Hydrogen in a spherical cavity with a screening cloud and a Robin wall: Temple and Lehmann bounds

In atomic units, H = −½∇² − 1/r + 1.5 − ½r² acts in the 3D continuum region r < 1, with ∂ψ/∂r = −ψ at r = 1. The terms after the first two are the potential of a uniform cloud of charge −1 that fills the ball. Enclose E, the lowest level with ℓ = 1. Levels are counted within that sector.

Bounds, including intermediate ones, are rounded outwards (lower ones down, upper ones up). Gaps come from the printed numbers.

If E < ρ ≤ E₂, the second level, then (H − E)(H − ρ) ≥ 0. That gives Temple's E ≥ ⟨H⟩ − variance/(ρ − ⟨H⟩) whenever ⟨H⟩ < ρ. A polynomial with one node whose local energy Hψ/ψ is proved to exceed 17.8 shows that E₂ does too. Rounding down, take ρ = 17.

Put r = x and write the radial function as r f(x). On 0 < x < 1,
  Hf = [−x f″ − 4f′ − (2 − 3x + x³)f]/(2x).
The measure is x⁴ dx, and f needs f′(1) = −2f(1). The first three basis functions are
  f₁ = 3 − 2x,  Hf₁ = 1/x + 13/2 − 3x − (3/2)x² + x³
  f₂ = 4x − 3x²,  Hf₂ = −8/x + 11 + 9x − (9/2)x² − 2x³ + (3/2)x⁴
  f₃ = 5x² − 4x³,  Hf₃ = −25 + 31x + (23/2)x² − 6x³ − (5/2)x⁴ + 2x⁵
i, j | ⟨fᵢ, fⱼ⟩ | ⟨fᵢ, Hfⱼ⟩ | ⟨Hfᵢ, Hfⱼ⟩
1, 1 | 13/35 | 167/126 | 10957/2310
1, 2 | 9/28 | 83/72 | 78319/18480
2, 2 | 2/7 | 31571/27720 | 36233/5720
1, 3 | 71/252 | 9389/9240 | 255221/65520
2, 3 | 23/90 | 10127/9240 | 1346167/180180
3, 3 | 23/99 | 405659/360360 | 1227991/120120

Alone, f₁ has ⟨H⟩ = 835/234 ≈ 3.568376 and variance 0.03709. Subtracting 0.03709/13.43 ≈ 0.002762 gives E ≥ 3.56561.
The 2×2 secular equation 21780ε² − 470684ε + 1401985 = 0 has roots 3.5676 and 18.044 (rounded up), so E ≤ 3.5676. Lehmann's vector, which maximizes the Temple bound, is near
  f = 10f₁ − f₂ = 30 − 24x + 3x²,
  Hf = 18/x + 54 − 39x − (21/2)x² + 12x³ − (3/2)x⁴,
with ⟨H⟩ = 340719/95480 ≈ 3.568486 and variance 0.03696. Subtracting 0.03696/13.43 ≈ 0.002752 gives E ≥ 3.56573.
The 3×3 secular equation ε³ − 65.30865ε² + 1008.608ε − 2812.145 ≈ 0 has roots 3.5671, 18.040 and 43.702 (rounded up), so E ≤ 3.5671. Lehmann's vector is near
  f = 196f₁ + 25f₂ − 23f₃ = 588 − 292x − 190x² + 92x³,
  Hf = −4/x + 2124 − 1076x − 671x² + 284x³ + 95x⁴ − 46x⁵,
with ⟨H⟩ ≈ 3.567018775 and variance 6.189e-6. Subtracting 6.189e-6/13.43 ≈ 0.000000461 gives E ≥ 3.567018314.

The gap is given relative to Δ = E₂ − E ≈ 14.3:
functions | Ritz upper | Temple with Ritz's vector | Lehmann lower | gap/Δ | seconds
1 | 3.5684 | 3.5656 | 3.5656 | 2.0e-4 | 0.002
2 | 3.5676 | 3.5657 | 3.5658 | 1.3e-4 | 0.002
3 | 3.56701843 | 3.56701824 | 3.56701832 | 7.7e-9 | 0.003

Local-energy bounds on the same level with ∂ψ/∂r = −σψ at r = 1:
σ | lower | upper
0 | 2.014 | 2.015
1 | 3.567 | 3.568
10 | 7.844 | 7.845
∞ (ψ = 0) | 9.540 | 9.541